A two-dimensional electron and a repulsive charge in a magnetic field and a parabolic dot: moment bounds

In effective atomic units H = ½(p + A)² + (9/32)r² + 1/r in the continuum plane, with A_φ = r and no spin. Enclose E, the lowest level that goes as e^(imφ) with m = −4.

Bounds are rounded outwards (lower ones down, upper ones up). Gaps and percentages come from the printed numbers.

The radial potential is 8/r² + 1/r − 4 + 0.78125r². Without the charge, the lowest radial function is g = r⁴ exp(−0.625r²), at 2.25. Write E = 2.25 − b. Then b < 0, and g as a trial gives b ≥ −0.542 > −1.25.

The true radial function ψ is positive, so μⱼ = ∫rʲgψ dr are moments of a positive measure. Testing the equation against rʲg gives (b + 1.25j)μⱼ₊₁ = −μⱼ + ½j(j + 8)μⱼ₋₁. From μ₀ = 1,
  μ₁ = −1/b
  μ₂ = (−μ₁ + (9/2)μ₀)/(b + 1.25) = (4 + 18b)/[b(5 + 4b)]
  μ₃ = (−μ₂ + 10μ₁)/(b + 2.5) = (−108 − 116b)/[b(5 + 4b)(5 + 2b)]
  μ₄ = (−μ₃ + (33/2)μ₂)/(b + 3.75) = (1752 + 6932b + 2376b²)/[b(5 + 4b)(5 + 2b)(15 + 4b)]
  μ₅ = (−μ₄ + 24μ₃)/(b + 5) = (−40632 − 59060b − 13512b²)/[b(5 + 4b)(5 + 2b)(15 + 4b)(5 + b)]
  μ₆ = (−μ₅ + (65/2)μ₄)/(b + 6.25) = (1301328 + 4969800b + 2499608b² + 308880b³)/[b(5 + 4b)(5 + 2b)(15 + 4b)(5 + b)(25 + 4b)]

So every Hankel determinant of the moments is positive. Each is cleared of positive factors here, and solved within the interval left so far.
  μ₀μ₂ − μ₁²: −5 + 18b² > 0, so b ≤ −0.52704.
  μ₁μ₃ − μ₂²: 115 + 65b − 361b² − 162b³ > 0, so b ≥ −0.54046.
  3×3, from μ₀ to μ₄: −20250 + 18125b + 205300b² + 38100b³ − 439440b⁴ − 330224b⁵ − 62208b⁶ > 0, so b ≤ −0.53528.
  3×3, from μ₁ to μ₅: 10536750 + 30460875b + 5806700b² − 75123350b³ − 128755080b⁴ − 83464632b⁵ − 22975088b⁶ − 2239488b⁷ > 0, so b ≥ −0.53552.

To illustrate, take b a little off the final result. At b = −0.54, μ₁ to μ₅ are 1.851852, 3.729786, 7.545272, 16.82125 and 36.83078, and the matrix from μ₁ has pivots 1.85, 0.0332 and −73. At b = −0.53, μ₁ to μ₄ are 1.88679, 3.62945, 7.73526 and 16.1959, and the matrix from μ₀ has pivots 1.00, 0.0695 and −8.3. So both are excluded.

Exact root isolation continues this, with abs(b) taken at the last upper bound:
last moment | degree in b | b ≥ | b ≤ | gap/abs(b) | seconds
μ₂ | 2 | −0.542 | −0.527 | 0.028 | <0.001
μ₃ | 3 | −0.541 | −0.527 | 0.026 | <0.001
μ₄ | 6 | −0.5405 | −0.5352 | 0.0099 | 0.002
μ₅ | 7 | −0.53552 | −0.53528 | 4.5e-4 | 0.003
μ₆ | 12 | −0.535519 | −0.535419 | 1.9e-4 | 0.007
μ₇ | 14 | −0.5354259 | −0.5354194 | 1.2e-5 | 0.007
μ₈ | 20 | −0.5354259 | −0.5354231 | 5.2e-6 | 0.01
μ₉ | 22 | −0.53542337 | −0.53542313 | 4.5e-7 | 0.01
So 2.78542313 ≤ E ≤ 2.78542337. First-order theory gives b ≈ −√1.25·Γ(9/2)/Γ(5) ≈ −0.54186, which overstates the repulsion by 1.2%.